Weighted clusters for the mixed-spin (3/2, 1/2) Heisenberg model on a modulated kagome lattice, J = (−0.3, 1)

Spins 3/2 (A sites) and 1/2 (B sites) sit on an infinite kagome lattice with a periodic pattern of couplings. Its 2D cell has nine sites (A1 to A6, B1 to B3), and B2(0,1) is B2 shifted by (0,1) cells. Each cell's 18 bonds form two symmetry classes:
class 1, J₁ = −0.3: A1–A2, A1–A3, A2–A5, A3–A4, A4–A6, A5–A6 (making hexagons)
class 2, J₂ = 1: A1–B1, A1–B3, A2–B1, A2–B2, A3–B2(0,1), A3–B3, A4–B1(1,0), A4–B2(0,1), A5–B2, A5–B3(1,−1), A6–B1(1,0), A6–B3(1,−1) (making a connected net)
H = Σ J Sᵢ·Sⱼ counts each bond once, with ħ = 1. Bound the ground-state energy per site, e.

Bounds are rounded outwards (lower ones down, upper ones up). Gaps and percentages come from the printed numbers.

Let c₁, c₂ be the means of ⟨S·S⟩ over each class. Then e = −0.2 c₁ + (4/3)c₂. Adding angular momenta shows −c₁ ≥ −9/4 on a bond and 4c₂ ≥ −7/2 on a four-arm star (B1, A1, A2, A4(−1,0), A6(−1,0)). Multiplying by 0.2 and 1/3 and summing gives e ≥ −1.6167.

Any state bounds e from above. These repeat a unit along the given cell vectors, perhaps with commuting or disjoint gates on top, so that interval arithmetic can evaluate them on the infinite lattice.
optimized unit | repeated by | e ≤
nine unentangled spins | (1,0) (0,1) | −1.45 + 10⁻⁶
nine spins with 18 commuting gates exp(−iθSᶻSᶻ), one a bond, in local axes | (1,0) (0,1) | −1.5933
two 9-site clusters | (1,0) (1,−2) | −1.5598
two 9-site clusters joined by six 2-site gates | (1,0) (1,−2) | −1.5976

For Anderson's cluster bound, spread one cell's total couplings, −1.8 for c₁ and 12 for c₂, over the matching terms in a cluster, to make an operator W. Averaged over its symmetry copies, ⟨W⟩ = 9e in the ground state, so e ≥ λ/9 for its lowest eigenvalue λ. The weights can be tuned, and other terms added with weights that cancel over equivalent places, since neither changes that average. These are six of 47 clusters tried with tuned weights, each the best trade-off of bound and simplicity in its size range, except VI, picked as a weaker contrast:
I, B1 with three of its four neighbours: B1, A1, A2, A6(−1,0)
II, B1 with its four neighbours: B1, A1, A2, A4(−1,0), A6(−1,0)
III, a class-2 bond with four of its five neighbours: A1, B1, A2, A4(−1,0), A6(−1,0), A3
IV, a triangle with four of its six neighbours: A1, A2, B1, A4(−1,0), A6(−1,0), A3, A5
V, a triangle with four of its six neighbours and two further sites: A1, A2, B1, A4(−1,0), A6(−1,0), A3, A5, B3(0,−1), B2(−1,1)
VI, B1 with its four neighbours and four further sites: B1, A1, A2, A4(−1,0), A6(−1,0), B2, B3, B3(0,−1), B2(−1,1)

The table has certified lower bounds on e, with the number of free weights in brackets. The gap is from a row's best bound to the best trial state's energy, relative to that energy's magnitude, 1.5976.
cluster | sites | bonds by class | equal weights | tuned weights | added pair terms | added four-site terms | gap | seconds
I | 4 | 1+3 | −1.6723 | −1.6723 (2) | none free | none free | 4.7% | <0.1
II | 5 | 2+4 | −1.6167 | none free | none free | none free | 1.2% | <0.1
III | 6 | 3+4 | −1.6150 | −1.6096 (5) | −1.6096 (11) | −1.6096 (20) | 0.75% | 0.2
IV | 7 | 4+4 | −1.6140 | −1.6089 (3) | −1.6089 (5) | −1.6089 (8) | 0.71% | 0.5
V | 9 | 4+6 | −1.7271 | −1.6089 (4) | −1.6043 (8) | not run | 0.42% | 17
VI | 9 | 2+8 | −1.7606 | −1.6167 (1) | −1.6167 (2) | −1.6167 (3) | 1.2% | 0.5
On V, tuned weights close 91% of the gap from −1.7271 and added pair terms 3.6%. The 7 sites of IV beat the 9 of VI by 0.0078.

Number the sites of III from 1 to 6. Each row's terms share its weight evenly.
for | terms | equal weight | mean in a ground state of that W | tuned weight
c₁ | 1–3 | −0.6 | 2.250 | 0.52
c₁ | 1–6 | −0.6 | 2.226 | −2.8
c₁ | 4–5 | −0.6 | 2.250 | 0.48
c₂ | 1–2 | 3 | −0.867 | 3.38
c₂ | 2–3 | 3 | −0.877 | 2.88
c₂ | 2–4 | 3 | −0.878 | 2.87
c₂ | 2–5 | 3 | −0.878 | 2.87
Equal weights let c₂ be −0.878 on 2–5 but −0.867 on the equivalent 1–2. Tuning gives these two terms the weights 2.9 and 3.4, and both means become −0.872 in a mixture of the tuned W's lowest states. For total Sᶻ = 5, 6, 7, 8, W's lowest levels are −14.4862, −14.4862, −14.4862, 4.9500, and no other sector goes below the least of them. With these rounded weights, interval Cholesky factorization proves W ≥ −14.4863, so e ≥ −1.6096.

The best lower bound is the table's entry for V with added pair terms, whose certificate isn't printed. So −1.6043 ≤ e ≤ −1.5976, which is 0.1476 to 0.1543 below the unentangled state's −1.45. Quantum Monte Carlo on 900 sites at temperature 1/20 gives an uncertified −1.5969 ± 0.0004, which is 0.0007 above the upper bound, but within twice its error of it.
uncertified mean | optimum of cluster V | best trial state | difference × coefficient in e
c₁ | 2.2186 | 2.2050 | 0.0027
c₂ | −0.8704 | −0.8675 | 0.0039
The last column adds up to 0.0066, which differs from cluster V's gap of 0.0067 owing to rounding.

Retuning cluster IV, without added terms, at other values of J₁ gives these bounds, beside its uncertified means:
J₁ | e ≥ | c₁ | c₂
−0.9 | −2.5016 | 2.23 | −0.87
−0.7 | −2.2038 | 2.23 | −0.87
−0.5 | −1.9062 | 2.23 | −0.87
−0.1 | −1.3120 | 2.23 | −0.87
0.1 | −1.0155 | 2.22 | −0.87
0.5 | −1.3742 | −2.66 | −0.36
Used as a trial state at another J₁, the original ground state has energy e + ((2/3)c₁)(J₁ + 0.3), which can't be below that row's bound. Since e ≤ −1.5976, J₁ = 0.1 gives c₁ ≥ (−1.0155 + 1.5976)/(4/15) ≥ 2.182.